Bounds on the charge dispersion of a superconducting island with Josephson energy −5 cos φ − 4 cos 3φ + 2 cos 4φ

A superconducting island has H = 4(n − g)² + V in units of its charging energy e²/2C, with V = −5 cos φ − 4 cos 3φ + 2 cos 4φ. The phase φ has period 2π, and n = −i d/dφ counts Cooper pairs, with no cut-off. The offset charge is g. V has a local minimum of −7.00 at φ = 0; local minima of −2.57 at φ ≈ ±2.14; local maxima of 2.67 at φ ≈ ±1.39; a local maximum of 11.0 at φ = π. Bound the charge dispersion, Δ, which is the ground energy at g = ½ minus that at g = 0.

Bounds, including derived ones, are rounded outwards (lower ones down, upper ones up). The relative width of Δ's interval comes from the printed numbers.

Gauging g away makes ψ periodic at g = 0 and antiperiodic at g = ½. Let E₀ be the lowest periodic level, and E₊ and E₋ the lowest even and odd antiperiodic ones, so that Δ = min(E₊, E₋) − E₀. In z = cos φ, V = 16z⁴ − 16z³ − 16z² + 7z + 2. Each of these states has the sign of a known function G, so μₜ = ∫zᵗ Gψ dφ are moments of a positive measure (Handy and Bessis). Write (H − E)Gh = GR, with primes for d/dz. Then ∫GRψ = 0 for h = zᵗ is their recursion, and their Hankel minors are nonnegative.
For E₀, with G = 1 and μ₀ = 1:
  R = (4z² − 4)h″ + 4zh′ + (16z⁴ − 16z³ − 16z² + 7z + 2 − E)h
  16μₜ₊₄ − 16μₜ₊₃ − 16μₜ₊₂ + 7μₜ₊₁ + [2(2t² + 1) − E]μₜ − 4t(t − 1)μₜ₋₂ = 0
  μ₄ = (−2 + E − 7μ₁ + 16μ₂ + 16μ₃)/16
  μ₅ = (−2 + E − 13μ₁ + Eμ₁ + 9μ₂ + 32μ₃)/16
  μ₆ = (4 + 2E − 20μ₁ + Eμ₁ + 7μ₂ + Eμ₂ + 41μ₃)/16
  μ₂μ₄ − μ₃² = (−2μ₂ + Eμ₂ − 7μ₁μ₂ + 16μ₂² + 16μ₂μ₃ − 16μ₃²)/16 ≥ 0
For E₊, with G = cos(φ/2) and μ₀ = 1:
  R = (4z² − 4)h″ + (8z − 4)h′ + (16z⁴ − 16z³ − 16z² + 7z + 3 − E)h
  16μₜ₊₄ − 16μₜ₊₃ − 16μₜ₊₂ + 7μₜ₊₁ + [(4t² + 4t + 3) − E]μₜ − 4tμₜ₋₁ − 4t(t − 1)μₜ₋₂ = 0
  μ₄ = (−3 + E − 7μ₁ + 16μ₂ + 16μ₃)/16
  μ₅ = (1 + E − 18μ₁ + Eμ₁ + 9μ₂ + 32μ₃)/16
  μ₆ = (6 + 2E − 17μ₁ + Eμ₁ − 2μ₂ + Eμ₂ + 41μ₃)/16
  μ₂μ₄ − μ₃² = (−3μ₂ + Eμ₂ − 7μ₁μ₂ + 16μ₂² + 16μ₂μ₃ − 16μ₃²)/16 ≥ 0
For E₋, with G = sin(φ/2) and μ₀ = 1:
  R = (4z² − 4)h″ + (8z + 4)h′ + (16z⁴ − 16z³ − 16z² + 7z + 3 − E)h
  16μₜ₊₄ − 16μₜ₊₃ − 16μₜ₊₂ + 7μₜ₊₁ + [(4t² + 4t + 3) − E]μₜ + 4tμₜ₋₁ − 4t(t − 1)μₜ₋₂ = 0
  μ₄ = (−3 + E − 7μ₁ + 16μ₂ + 16μ₃)/16
  μ₅ = (−7 + E − 18μ₁ + Eμ₁ + 9μ₂ + 32μ₃)/16
  μ₆ = (−2 + 2E − 33μ₁ + Eμ₁ − 2μ₂ + Eμ₂ + 41μ₃)/16
  μ₂μ₄ − μ₃² = (−3μ₂ + Eμ₂ − 7μ₁μ₂ + 16μ₂² + 16μ₂μ₃ − 16μ₃²)/16 ≥ 0

An h with R > 0 contradicts this, and so excludes E. For G = 1 and E = −2.476,
  h = −z⁸ − 20z⁷ − 3z⁶ − 10z⁵ + 10.3z⁴ + 269z³ + 264.7z² + 370z + 474.05
  h′ = −8z⁷ − 140z⁶ − 18z⁵ − 50z⁴ + 41.2z³ + 807z² + 529.4z + 370
  h″ = −56z⁶ − 840z⁵ − 90z⁴ − 200z³ + 123.6z² + 1614z + 529.4
  R = −16z¹² − 304z¹¹ + 288z¹⁰ + 201z⁹ − 27.676z⁸ + 268.68z⁷ − 525.028z⁶ − 231.86z⁵ + 377.9028z⁴ + 36.144z³ − 69.2028z² − 1.53z + 4.2478
R is positive for −1 < z < 1, with minimum 0.098 at z ≈ 0.881. As h > 0 too, the local energy E + R/h exceeds E, and E₀ > −2.476 (Barta).
For G = 1 and E = −2.47,
  h = z⁸ + 20z⁷ + 4z⁶ + 10z⁵ − 11.94z⁴ − 272z³ − 267.64z² − 377.2z − 478.81
  h′ = 8z⁷ + 140z⁶ + 24z⁵ + 50z⁴ − 47.76z³ − 816z² − 535.28z − 377.2
  h″ = 56z⁶ + 840z⁵ + 120z⁴ + 200z³ − 143.28z² − 1632z − 535.28
  R = 16z¹² + 304z¹¹ − 272z¹⁰ − 217z⁹ − 14.57z⁸ − 283.56z⁷ + 700.68z⁶ + 200.16z⁵ − 545.0518z⁴ + 14.84z³ + 115.0892z² − 18.554z + 0.8393
R is positive for −1 < z < 1, with minimum 0.054 at z ≈ 0.949. Here h < 0, so the local energy E + R/h is below E, and E₀ < −2.47.
For G = cos(φ/2) and E = −2.4087,
  h = z⁸ − 10z⁷ − 6z⁶ + 5z⁵ − 24.4z⁴ + 119.4z³ + 158.4z² + 134.2z + 333.64
  h′ = 8z⁷ − 70z⁶ − 36z⁵ + 25z⁴ − 97.6z³ + 358.2z² + 316.8z + 134.2
  h″ = 56z⁶ − 420z⁵ − 180z⁴ + 100z³ − 292.8z² + 716.4z + 316.8
  R = 16z¹² − 176z¹¹ + 48z¹⁰ + 343z⁹ − 150.9913z⁸ − 147.287z⁷ + 64.9478z⁶ − 17.3565z⁵ + 28.46772z⁴ − 9.24122z³ − 2.10192z² + 2.12754z + 0.558668
R is positive for −1 < z < 1. Also h > 0, so E₊ > −2.4087.
For G = cos(φ/2) and E = −2.4056,
  h = −z⁸ + 20z⁷ + 12z⁶ − 9z⁵ + 53z⁴ − 259z³ − 340.4z² − 290.64z − 718.64
  h′ = −8z⁷ + 140z⁶ + 72z⁵ − 45z⁴ + 212z³ − 777z² − 680.8z − 290.64
  h″ = −56z⁶ + 840z⁵ + 360z⁴ − 180z³ + 636z² − 1554z − 680.8
  R = −16z¹² + 336z¹¹ − 112z¹⁰ − 663z⁹ + 646.5944z⁸ − 143.888z⁷ − 468.5328z⁶ + 534.5096z⁵ + 51.8968z⁴ − 194.3704z³ + 18.09376z² + 12.516416z + 1.079616
R is positive for −1 < z < 1, with minimum 0.078 at z ≈ 0.939. Here h < 0, so the local energy E + R/h is below E, and E₊ < −2.4056.
Together these prove 0.0613 < E₊ − E₀ < 0.0704. The table has the best bounds found as more moments are used, each with an exactly checked h. Diagonalization guides the search for E.

moments up to | E₀ | E₊ | E₋ | Δ | seconds
z⁴ | [−7.1, 11.1] | [−6.1, 12.1] | [−6.1, 12.1] | ≤ 19.2 | 0.1
z⁶ | [−4.3, −0.1] | [−2.89, −1.1] | [−2.1, 6.4] | ≤ 3.2 | 0.1
z⁸ | [−2.75, −2.13] | [−2.56, −2.26] | [2.08, 3.2] | ≤ 0.49 | 0.1
z¹⁰ | [−2.53, −2.41] | [−2.434, −2.386] | [2.45, 2.64] | ≤ 0.144 | 0.1
z¹² | [−2.4748, −2.4710] | [−2.40746, −2.40675] | [2.527, 2.541] | [0.06354, 0.06805] | 0.2
z¹⁶ | [−2.472936, −2.472923] | [−2.40713827, −2.40713751] | [2.534613, 2.534667] | [0.0657847, 0.0657985] | 0.3

The last interval for Δ has a width of 2.1×10⁻⁴ times its midpoint. At g = ½ the ground state is even about φ = 0 in this gauge, and the first excitation energy lies in [4.9417505, 4.9418053].

The same method gives Δ as the capacitance is scaled, with V and the unit of energy kept.

factor | Δ
0.5 | [0.51493, 0.51529]
1 | [0.0657847, 0.0657985]
2 | [0.002863296, 0.002863323]
3 | [0.00023526, 0.00023543]